The ground-state spin of Fe₈ as a sulfide-bridged doubly bridged double cubane

All 8 sites are Fe²⁺ (s = 2). H = Σ J Sᵢ·Sⱼ over 14 bonds (model values, cm⁻¹):
J = 150 on 1–3, 2–3, 5–7, 5–8
J = 100 on 1–2, 1–4, 2–4, 3–4, 5–6, 6–7, 6–8, 7–8
J = 50 on 3–6, 4–5
Without diagonalizing, which total spin from 0 to 16 has the least energy E(S)? M is the total Sᶻ.

Bounds are rounded outwards (lower ones down, upper ones up). Differences and the percentage come from the printed bounds.

Lieb–Mattis fails on the loop 1–2–3–1, with its 3 antiferromagnetic bonds. A best collinear state turns 3, 4, 7, 8 down and frustrates 1–2, 3–4, 5–6, 7–8, for an energy −6000 + 2×1600 = −2800 and |M| = 0.

S(A) sums the spins on the sites A, and a ⊗ b → c gives the sizes of two spins and of their sum. In a coupled state Sᵢ acts as gᵢS(A) (projection theorem), with g = 1 at first. Joining A to B adds the energy K times the product S(A)·S(B), where K = Σ J gᵢgⱼ over the bonds between them:
  Align S(1,2) to 4: g = 1/2, inner bonds 100×4 = 400.
  Align S(4,8) to 4: g = 1/2.
  Align S(5,6) to 4: g = 1/2, inner bonds 100×4 = 400.
  S(1,2) with S₃, 4 ⊗ 2 → 2: product (6 − 20 − 6)/2 = −10, K = 2×150×(1/2) = 150, energy −1500; g scales by (20 − 10)/6 = 5/3 and −2/3.
  S(1,2,3) with S(4,8), 2 ⊗ 4 → 2: product (6 − 6 − 20)/2 = −10, K = 2×100×(1/2)×(5/6) + 100×(−2/3)×(1/2) = 50, energy −500; g scales by (6 − 10)/6 = −2/3 and 5/3.
  S(1,2,3,4,8) with S₇, 2 ⊗ 2 → 4: product (20 − 6 − 6)/2 = 4, K = 100×(5/6) = 250/3, energy 1000/3; g scales by 1/2 and 1/2.
  S(1,2,3,4,7,8) with S(5,6), 4 ⊗ 4 → 0: product (0 − 20 − 20)/2 = −20, K = 50×(2/9)×(1/2) + 50×(5/12)×(1/2) + 150×(1/2)×(1/2) + 100×(1/2)×(1/2) + 150×(5/12)×(1/2) + 100×(5/12)×(1/2) = 1175/9, energy −23500/9.
So min E ≤ 2×400 − 1500 − 500 + 1000/3 − 23500/9 = −31300/9, with S = 0. A matrix-product state certifies E(0) ≤ −3635. Any sector with a lower bound above that is out.

Split H − 100M into solvable pieces, whose minima add up to a lower bound. M′ is a piece's own M:
  50 S₃·S(1,2,6) is least at 2 ⊗ 6 → 4: 50×(−14) = −700; likewise S₅·S(4,7,8)
  50 S(1,2,3,4)² − 100M′ is least at spin 0: 50×0 − 100×0 = 0; likewise S(5,6,7,8)²
Bonds in several pieces get their full J: 100 + 50 = 150 on 1–3 (and bonds equivalent by symmetry). The pieces' fields total 100 on every site. Subtract the squares' s(s+1) terms, 2400. The sum is −2×700 − 2400 = −3800, so at M = S, E(S) ≥ −3800 + 100S. That reaches −3635 at S ≈ 1.65, and excludes S ≥ 2.

A moment bound minimizes ⟨H⟩ requiring only ⟨O†O⟩ ≥ 0 for spin polynomials O of a given degree (at degree 3, scalars and vectors on connected sites), and that S² acts as S(S+1) in the moments used. Optimality adds two facts about a sector's lowest state: ⟨[H, Sᵢ·Sⱼ×Sₖ]⟩ = 0, and ⟨[O, [H, O]]⟩ ≥ 0 for O = Σ c Sᵢ·Sⱼ. Certified bounds on E(S) (costs are for S = 0), with a dash where one wasn't run:
S | multiplets | degree 1 (10 moments, <0.1 s) ≥ | degree 2 (109, <0.1 s) ≥ | + optimality (109, 0.1 s) ≥ | + degree 3 (496, 2 s) ≥ | trial ≤
0 | 1085 | −4200.1 | −3646.1 | −3642.9 | −3635.6 | −3635.0
1 | 3080 | −4150.1 | −3594.6 | −3593.0 | −3580.1 | −3577.7
2 | 4600 | −4050.1 | −3488.7 | – | – | –
The spins not listed are already excluded.

Degree 1 removes none; degree 2 removes S = 1. E(0) is enclosed to 0.6 cm⁻¹ (0.017% of 3635). So the ground state has S = 0, as the collinear state suggests. The lowest level of another spin lies between −3580.1 + 3635 = 54.9 and −3577.7 + 3635.6 = 57.9 cm⁻¹ higher.

Uncertified, symmetrized ⟨Sᵢ·Sⱼ⟩ at S = 0 in the last relaxation (trial state in brackets), for one bond of each symmetry class: 4.00 (4.00) on 1–2, −4.88 (−4.88) on 1–3, −4.83 (−4.82) on 1–4, 3.88 (3.88) on 3–4, −3.56 (−3.56) on 3–6.